Bounds on the spin states of two spin-3/2 ions bridged by a radical ligand

The cluster has seven orbitals and seven electrons, with model parameters in eV:
- ions A and B: orbitals d₁, d₂ and d₃ at ε = −8.1; U = 4, J = 0.6
- ligand L: orbital π at ε = −0.5; U = 3
Each atom has Σ εᵢnᵢ + U Σ nᵢ↑nᵢ↓, plus Kanamori's (U − 5J/2)nᵢnⱼ − 2J Sᵢ·Sⱼ + J(c†ᵢ↑c†ᵢ↓cⱼ↓cⱼ↑ + h.c.) for each pair of its orbitals. The hopping −t Σσ (c†ᵢσ cⱼσ + h.c.) has t = 0.5 for A(d₁)–L(π) and B(d₁)–L(π).

E(S) is this finite model's lowest energy with total spin S, measured from −35.9 eV, the rounded minimum without hopping. Which spin is lowest, and how much of the Hilbert space does a proof need?

Bounds are rounded outwards (lower ones down, upper ones up, after a tiny safety margin that can shift even round values). Unless stated otherwise, differences and percentages come from the printed numbers, and those marked ≤ are rounded up.

Write n(s) for an atom with n electrons and spin s. The atomic multiplets used below are
- A and B: 2(1) at −14; 2(0) at −12.8; 3(3/2) at −17.7; 3(1/2) at −15.9; 4(1) at −16.2; 4(0) at −15
- L: 0(0) at 0; 1(1/2) at −0.5; 2(0) at 2

Sort the states of spin S into classes by the multiplet on each atom, merging classes that differ by a symmetry of the bond pattern. If a state's parts have lengths xₖ, then ⟨H⟩ ≥ Σ fₖxₖ² − 2Σ τₖₗxₖxₗ, where fₖ is class k's atomic energy and τₖₗ, for l < k, is the norm of the hopping between two classes. So this comparison matrix's lowest eigenvalue bounds E(S) from below. H also conserves the parity of the electron count in each of {A(d₁), L(π), B(d₁)}, A(d₂), A(d₃), B(d₂) and B(d₃), so each parity sector can have its own matrix, and E(S) is at least the least of their bounds. Numerically a lowest state lies in (odd, odd, odd, odd, odd) for S = 1/2 and 5/2. There the matrix has 13 classes for S = 1/2 and five classes for S = 5/2.

class | A L B | f | τ to earlier rows, S = 1/2 | τ to earlier rows, S = 5/2 | x² at the bound, S = 5/2 | true weight
1 | 3(3/2) 1(1/2) 3(3/2) | 0 | – | – | 0.872 | 0.872
2 | 3(3/2) 1(1/2) 3(1/2) | 1.8 | – | – | 0.007 | 0.007
3 | 4(1) 0(0) 3(3/2) | 2 | 0.645 to 1, 0.408 to 2 | 0.764 to 1, 0.408 to 2 | 0.105 | 0.105
4 | 3(1/2) 1(1/2) 3(1/2) | 3.6 | – | no such state | – | –
5 | 4(1) 0(0) 3(1/2) | 3.8 | 0.577 to 2, 0.500 to 4 | no such state | – | –
6 | 4(0) 0(0) 3(1/2) | 5 | 0.866 to 4 | no such state | – | –
7 | 4(1) 1(1/2) 2(1) | 5.2 | 0.500 to 3, 0.500 to 5 | 0.500 to 3 | 0.002 | 0.002
8 | 3(3/2) 2(0) 2(1) | 6.2 | 0.645 to 1, 0.408 to 2, 0.500 to 7 | 0.764 to 1, 0.408 to 2, 0.500 to 7 | 0.014 | 0.014
9 | 4(0) 1(1/2) 2(1) | 6.4 | 0.500 to 6 | no such state | – | –
10 | 4(1) 1(1/2) 2(0) | 6.4 | 0.500 to 5 | no such state | – | –
11 | 4(0) 1(1/2) 2(0) | 7.6 | 0.500 to 6 | no such state | – | –
12 | 3(1/2) 2(0) 2(1) | 8 | 0.577 to 2, 0.500 to 4, 0.500 to 7, 0.500 to 9 | no such state | – | –
13 | 3(1/2) 2(0) 2(0) | 9.2 | 0.866 to 4, 0.500 to 10, 0.500 to 11 | no such state | – | –

With their entries unrounded, the matrices' lowest eigenvalues are at least −0.2700 and −0.3614. Next, keep all states below a cut in f. Alone they give an upper bound. Keeping their coupling to the rest, whose own block is replaced by floors from its comparison matrix, gives a lower bound. For S = 5/2 the cuts keep 2, 18, 42 and 48 of 48 states. The last row is a verified diagonalization, and the others took 2.8 s in all.

method | E(1/2) | E(3/2) | E(5/2) | E(7/2)
classes by charge alone | ≥ −0.443 | ≥ −0.443 | ≥ −0.433 | ≥ −0.001
classes by multiplet | ≥ −0.277 | ≥ −0.329 | ≥ −0.369 | ≥ −0.001
classes by multiplet and parity | ≥ −0.270 | ≥ −0.320 | ≥ −0.362 | ≥ −0.001
cut at 1 eV | [−0.270, 0.001] | [−0.320, 0.001] | [−0.362, 0.001] | [−0.001, 0.001]
cut at 3 eV | [−0.270, −0.197] | [−0.320, −0.232] | [−0.362, −0.266] | [−0.001, 0.001]
cut at 6 eV | [−0.268, −0.201] | [−0.316, −0.237] | [−0.362, −0.271] | [−0.001, 0.001]
cut at 10 eV | [−0.268, −0.267] | [−0.316, −0.315] | [−0.362, −0.361] | [−0.001, 0.001]
all states | [−0.2676, −0.2675] | [−0.3153, −0.3152] | [−0.3614, −0.3613] | [−0.0001, 0.0001]

For S = 5/2 the multiplet bound in the sector shown is tight to 10⁻⁶ eV before rounding. The ground state is a sextet, and the quartet is 46.0 to 46.2 meV higher. Given its upper bound, the rows down to classes by multiplet already exclude the other spins shown.

With every hopping scaled, the bound by multiplet and parity and a numerical eigenvector give these brackets.

factor | E(1/2) | E(3/2) | E(5/2) | E(7/2) | width/|E(5/2)|
0.25 | [−0.01720, −0.01718] | [−0.02061, −0.02060] | [−0.02401, −0.02400] | [−0.00001, 0.00001] | ≤0.05%
0.5 | [−0.06852, −0.06837] | [−0.08180, −0.08166] | [−0.09483, −0.09482] | [−0.00001, 0.00001] | ≤0.02%
1.5 | [−0.594, −0.581] | [−0.700, −0.672] | [−0.75714, −0.75713] | [−0.00001, 0.00001] | ≤0.01%
2 | [−1.027, −0.987] | [−1.216, −1.118] | [−1.23965, −1.23964] | [−0.00001, 0.00001] | ≤0.01%